Handy–Bessis bounds for the potential −1/r + 4r² − 0.5r³ + 0.25r⁴ (four dimensions, ℓ = 0)

A particle in four dimensions has H = p² + V(r), with V = −1/r + 4r² − 0.5r³ + 0.25r⁴ and ħ = 2m = 1. Its angular momentum is ℓ = 0. Bound the lowest level of this sector, E₀.

Bounds, including derived ones, are rounded outwards (lower ones down, upper ones up). Widths come from the printed numbers.

The reduced radial function u obeys −u″ + Uu = Eu, with U = 0.75r⁻² − r⁻¹ + 4r² − 0.5r³ + 0.25r⁴, and vanishes at the origin like r^(3/2). The lowest state has no node, so μₜ = ∫rᵗ Gu dr, with G = r^(3/2), are the moments of a positive measure. For a test function Gh, (H − E)Gh = GR with
  R = −h″ − 3r⁻¹h′ + (0.25r⁴ − 0.5r³ + 4r² − r⁻¹ − E)h.
At E = E₀, ∫GRu dr = 0. Taking h = rᵗ gives
  0.25μₜ₊₄ − 0.5μₜ₊₃ + 4μₜ₊₂ − Eμₜ − μₜ₋₁ − t(t + 2)μₜ₋₂ = 0
With μ₀ = 1, in terms of E, μ₁, μ₋₁, μ₂ and μ₃,
  μ₄ = 4E + 4μ₋₁ − 16μ₂ + 2μ₃
  μ₅ = 4 + 8E + 4Eμ₁ + 20μ₋₁ − 32μ₂ − 12μ₃
  μ₆ = 40 − 48E + 4μ₁ + 8Eμ₁ − 24μ₋₁ + 192μ₂ + 4Eμ₂ − 56μ₃
  μ₇ = 16 − 224E + 68μ₁ − 48Eμ₁ − 368μ₋₁ + 900μ₂ + 8Eμ₂ + 80μ₃ + 4Eμ₃

Their Hankel matrix must be positive, also when weighted by r⁻¹. For instance,
  μ₂μ₄ − μ₃² = 4Eμ₂ − 16μ₂² + 2μ₂μ₃ + 4μ₂μ₋₁ − μ₃² ≥ 0
  μ₃μ₅ − μ₄² = −16E² + 128Eμ₂ + 4μ₃ − 8Eμ₃ − 32Eμ₋₁ + 4Eμ₁μ₃ − 256μ₂² + 32μ₂μ₃ + 128μ₂μ₋₁ − 16μ₃² + 4μ₃μ₋₁ − 16μ₋₁² ≥ 0
Where that fails, some h has R > 0, which the integral above forbids at E₀. At E = 5,
  h = r² − 4r + 4.24
  h′ = 2r − 4
  h″ = 2
  R = 0.25r⁶ − 1.5r⁵ + 7.06r⁴ − 18.12r³ + 11.96r² + 19r − 25.2 + 7.76r⁻¹
R is positive for r > 0, with minimum 0.27 at r ≈ 0.655. As h > 0 too, the local energy E + R/h exceeds E, and E₀ > 5 (Barta).
At E = 8.5,
  h = r⁴ − 5.4r³ + 8r² + 1.5r − 7.5
  h′ = 4r³ − 16.2r² + 16r + 1.5
  h″ = 12r² − 32.4r + 16
  R = 0.25r⁸ − 1.85r⁷ + 8.7r⁶ − 25.225r⁵ + 20.875r⁴ + 54.65r³ − 116.6r² + 60.25r − 1.75 + 3r⁻¹
R is positive for r > 0, with minimum 0.28 at r ≈ 1.32. Here h changes sign at r ≈ 1.71. Kept only where h < 0, so that hR < 0, the test function is a trial state of energy below E, so E₀ < 8.5.
The table has the best bounds found as more moments are used, each with an exactly checked h. Diagonalization guides the search for E. The interval's width is relative to the first excitation energy in this sector, E₁ − E₀ ≈ 8.17.

moments up to | matrix size | E₀ | width | seconds
r⁴ | 3 | none | — | 0.01
r⁶ | 4 | ≥ 5.3 | — | 0.02
r⁸ | 5 | [5.6, 8.0] | 0.29 | 0.03
r¹⁰ | 6 | [6.31, 6.64] | 0.040 | 0.04
r¹² | 7 | [6.502, 6.58] | 0.0095 | 0.04
r¹⁴ | 8 | [6.502, 6.5151] | 0.0016 | 0.05
r¹⁶ | 9 | [6.5111, 6.5126] | 1.8×10⁻⁴ | 0.07
r²⁰ | 11 | [6.511795, 6.5118182] | 2.8×10⁻⁶ | 0.1
r²⁴ | 13 | [6.51181583, 6.51181600] | 2.1×10⁻⁸ | 0.2

With moments up to r¹⁰: without the matrix weighted by r⁻¹, only E₀ ≥ 4.5 is found. Any positive factor may multiply both the measure and the test function, which changes the recursion. With moments up to r¹⁰, and factors scaled to the diagonalized state's size:

factor | E₀ | width
exp(−r) | [6.481, 6.68] | 0.024
exp(−2r) | [6.40, 6.534] | 0.016
exp(−6r) | [6.41, 6.80] | 0.048
exp(−0.4r²) | [6.505, 6.541] | 0.0044
exp(−r²) | [6.51138, 6.5130] | 2.0×10⁻⁴
exp(−3r²) | ≤ 7.6 | —

With the factor exp(−r²),
  R = −h″ + (4r − 3r⁻¹)h′ + (0.25r⁴ − 0.5r³ + 8 − r⁻¹ − E)h
  0.25μₜ₊₄ − 0.5μₜ₊₃ + [4(t + 2) − E]μₜ − μₜ₋₁ − t(t + 2)μₜ₋₂ = 0
At E = 6.5,
  h = r⁴ − 10r³ + 32r² − 54r + 160
  h′ = 4r³ − 30r² + 64r − 54
  h″ = 12r² − 60r + 64
  R = 0.25r⁸ − 3r⁷ + 13r⁶ − 29.5r⁵ + 84.5r⁴ − 216r³ + 290r² − 179r + 38 + 2r⁻¹
R is positive for r > 0, with minimum 0.072 at r ≈ 0.788. Also h > 0, so E₀ > 6.5.
At E = 6.517,
  h = r⁴ + 100r³ − 418r² + 790r − 2539
  h′ = 4r³ + 300r² − 836r + 790
  h″ = 12r² + 600r − 836
  R = 0.25r⁸ + 24.5r⁷ − 154.5r⁶ + 406.5r⁵ − 1012.267r⁴ + 2616.8r³ − 4087.894r² + 3249.57r − 1211.337 + 169r⁻¹
R is positive for r > 0, with minimum 0.22 at r ≈ 1.05. Here h changes sign at r ≈ 3.74, so E₀ < 6.517.

moments up to | E₀ with this factor | width | seconds
r⁴ | none | — | 0.02
r⁶ | [6.32, 6.77] | 0.055 | 0.04
r⁸ | [6.503, 6.5155] | 0.0015 | 0.04
r¹⁰ | [6.51138, 6.5130] | 2.0×10⁻⁴ | 0.06
r¹² | [6.511769, 6.51192] | 1.8×10⁻⁵ | 0.06
r¹⁴ | [6.5118124, 6.511822] | 1.2×10⁻⁶ | 0.09
r¹⁶ | [6.51181572, 6.5118165] | 9.5×10⁻⁸ | 0.1

Together, these bounds put E₀ in [6.51181583, 6.51181600].

Perturbation theory about the Coulomb potential −6/r, whose lowest state is r^(3/2) exp(−2r), multiplies that state by 1 + h₁ + h₂ + …, with
  h₁ = (25600r − 9375r² − 5000r³ + 60r⁴ − 192r⁵)/15360
Its partial sums, of the terms as rounded, compare with the best bounds on E₀ as follows.

order | energy term | sum | (sum − nearer bound)/(E₁ − E₀)
0 and 1 | 2899/384 ≈ 7.55 | 7.55 | 0.13
2 | ≈ −6.32 | 1.23 | −0.65
3 | ≈ 91.74 | 92.97 | 11

Let E* be the lowest level for ℓ = 1. With test functions r^(5/2) exp(−r²) h,
  R = −h″ + (4r − 5r⁻¹)h′ + (0.25r⁴ − 0.5r³ + 12 − r⁻¹ − E)h
  0.25μₜ₊₄ − 0.5μₜ₊₃ + [4(t + 3) − E]μₜ − μₜ₋₁ − t(t + 4)μₜ₋₂ = 0
  μ₄ = −48 + 4E + 4μ₋₁ + 2μ₃
  μ₅ = −92 + 8E − 64μ₁ + 4Eμ₁ + 28μ₋₁ + 4μ₃
  μ₆ = −136 + 16E − 124μ₁ + 8Eμ₁ + 56μ₋₁ − 80μ₂ + 4Eμ₂ + 8μ₃
At E = 10.6,
  h = r² − 3r + 14
  h′ = 2r − 3
  h″ = 2
  R = 0.25r⁶ − 1.25r⁵ + 5r⁴ − 7r³ + 9.4r² − 17.2r + 10.6 + r⁻¹
R is positive for r > 0, with minimum 0.24 at r ≈ 1.21. Also h > 0, so E* > 10.6.
At E = 11.1,
  h = r² − 16
  h′ = 2r
  h″ = 2
  R = 0.25r⁶ − 0.5r⁵ − 4r⁴ + 8r³ + 8.9r² − r − 26.4 + 16r⁻¹
R is positive for r > 0, with minimum 0.69 at r ≈ 0.866. Here h changes sign at r ≈ 4.00, so E* < 11.1.
Moments up to r¹⁶ put E* in [10.77367443, 10.77367470], and E* − E₀ in [4.26185843, 4.26185887].